Bounds on the spread of a π₂ hole in phthalazine

Phthalazine, C₈H₆N₂, has the SMILES c1ccc2cnncc2c1, whose order numbers its heavy atoms. It is held planar, with these (y, z) in Å and their images under y → −y: C1 (−0.71, 2.02), C3 (1.41, 0.83), C4 (0.71, −0.40), C5 (1.33, −1.68), N6 (0.68, −2.82). Hydrogens lie on the outer bisectors, with C–H = 1.09 Å. Ĥ is the Coulomb Hamiltonian of 8 of its 10 valence π electrons (60 electrons in all are frozen) in 8 orbitals: π₂² π₃² π₄² π₅² of Hartree–Fock (RHF) in 6-31G, and the lowest 4 of the 5 virtual π combinations closest to the STO-3G space. Its rounded integrals define a finite-basis problem, not the continuum one. Energies are in eV, with totals counted from E(RHF) = −415.124 Eh. The Fock levels are π₂ −13.78 (16% each on C1 and C2), π₃ −11.61 (20% each on C5 and C8), π₄ −10.02 (21% each on C4 and C9), π₅ −9.08 (22% each on C10 and C3), π₆ 3.60 (19% each on C5 and C8), π₇ 4.21 (20% each on C4 and C9), π₈ 7.05 (17% each on C10 and C3) and π₉ 8.77 (19% each on C1 and C2). Percentages are uncertified weights of orbitals on atoms and, below, of vectors in excitations i → a of the RHF determinant (only the largest are listed).

ψ is the lowest of 900 ¹A₁ states (in C₂v). An electron is suddenly removed from π₂. Bound the probability F(t) that the ion is left less than t above ψ, from k Lanczos steps on the normalized hole state. Their diagonal and off-diagonal elements a_k and b_k are fixed by its first 2k energy moments (ψ comes from an untimed, verified diagonalization). Bounds are rounded outwards. Widths are taken from the printed bounds; other table entries, intermediate steps and diagnostics use unrounded values.

The π₂ spin orbital has occupation 0.9839, and its hole spreads over 1176 ²B₁ states with mean a₁ = 14.086, against Koopmans' 13.78. The variance, b₁² = 2.633², is 31% π₄ π₅ → π₇, 14% π₄² → π₆ and 7.7% π₃ π₅ → π₈. By Cantelli, F(10) ≤ 2.633²/(2.633² + 4.086²) ≈ 0.294 and F(22) ≥ 7.914²/(2.633² + 7.914²) ≈ 0.900.

With a₂ = 20.757 and b₂ = 5.801, the orthonormal polynomials at t = 16 are p₁ = 1.914/2.633 = 0.7269 and p₂ = (−4.757×0.7269 − 2.633)/5.801 = −1.0500. So a line at 16 can hold at most 1/(1 + 0.7269² + 1.0500²) ≈ 0.381. It does so when the Lanczos matrix is extended to 3×3 with the diagonal element 16 − 5.801×0.7269/(−1.0500) ≈ 20.0, which gives the rounded weights 0.5954 at 12.4, 0.3802 at 16 and 0.0244 at 26.5. By the Chebyshev–Markov–Stieltjes inequalities, its weight below t, without and with that line, encloses the true one: F(16) is in [0.595, 0.976]. No gap is needed.

The chain goes on with (a, b) = (31.0, 7.9), (35.4, 13.8), …, and 32 steps take 16 ms. The table bounds F(t), and its last row the most that any cell of a fine partition of the energy axis can hold:
t | k = 1 | k = 2 | k = 4 | k = 8 | k = 16 | k = 32
10 | [0, 0.294] | [0, 0.108] | [0, 0.010] | [0, 0.003] | [0, 0.003] | [0, 0.001]
12 | [0, 0.615] | [0, 0.460] | [0, 0.162] | [0, 0.096] | [0.002, 0.005] | [0.002, 0.003]
13 | [0, 0.855] | [0, 0.848] | [0.010, 0.831] | [0.048, 0.815] | [0.666, 0.799] | [0.795, 0.796]
14 | [0, 0.999] | [0.100, 0.953] | [0.559, 0.854] | [0.652, 0.831] | [0.793, 0.800] | [0.795, 0.796]
15 | [0.107, 1] | [0.397, 0.967] | [0.703, 0.871] | [0.744, 0.844] | [0.795, 0.803] | [0.799, 0.800]
16 | [0.345, 1] | [0.595, 0.976] | [0.749, 0.897] | [0.772, 0.865] | [0.796, 0.814] | [0.799, 0.800]
18 | [0.688, 1] | [0.770, 0.991] | [0.790, 0.978] | [0.799, 0.963] | [0.807, 0.949] | [0.839, 0.910]
22 | [0.900, 1] | [0.900, 1] | [0.949, 0.998] | [0.964, 0.997] | [0.970, 0.995] | [0.975, 0.991]
any one line | ≤ 1 | ≤ 0.93 | ≤ 0.83 | ≤ 0.81 | ≤ 0.80 | ≤ 0.80

Diagonalization (uncertified) finds the main lines 0.79 at 12.88 (74% π₂ hole), 0.025 at 17.05 (45% π₄ π₅ → π₇), 0.050 at 17.68 (29% π₄ π₅ → π₇) and 0.065 at 18.52 (20% π₃ π₄ → π₇). The widest interval left, at t = 18, is 0.32 eV from the line at 17.68. By k = 32, at least 20% of the π₂ hole is provably outside its strongest line.

For each hole, the same bounds on F at a window's two ends bound the weight in it:
hole | occupation | a₁ | b₁ | k | heaviest Ritz line | window | weight in it
π₂ | 0.984 | 14.09 | 2.63 | 32 | 0.792 at 12.88 | 11 to 15 | [0.796, 0.797]
π₃ | 0.976 | 12.08 | 2.36 | 32 | 0.918 at 11.46 | 9 to 13 | [0.919, 0.920]
π₄ | 0.968 | 10.61 | 2.64 | 32 | 0.948 at 10.05 | 8 to 12 | [0.947, 0.948]
π₅ | 0.958 | 9.81 | 2.85 | 32 | 0.952 at 9.20 | 7 to 11 | [0.952, 0.953]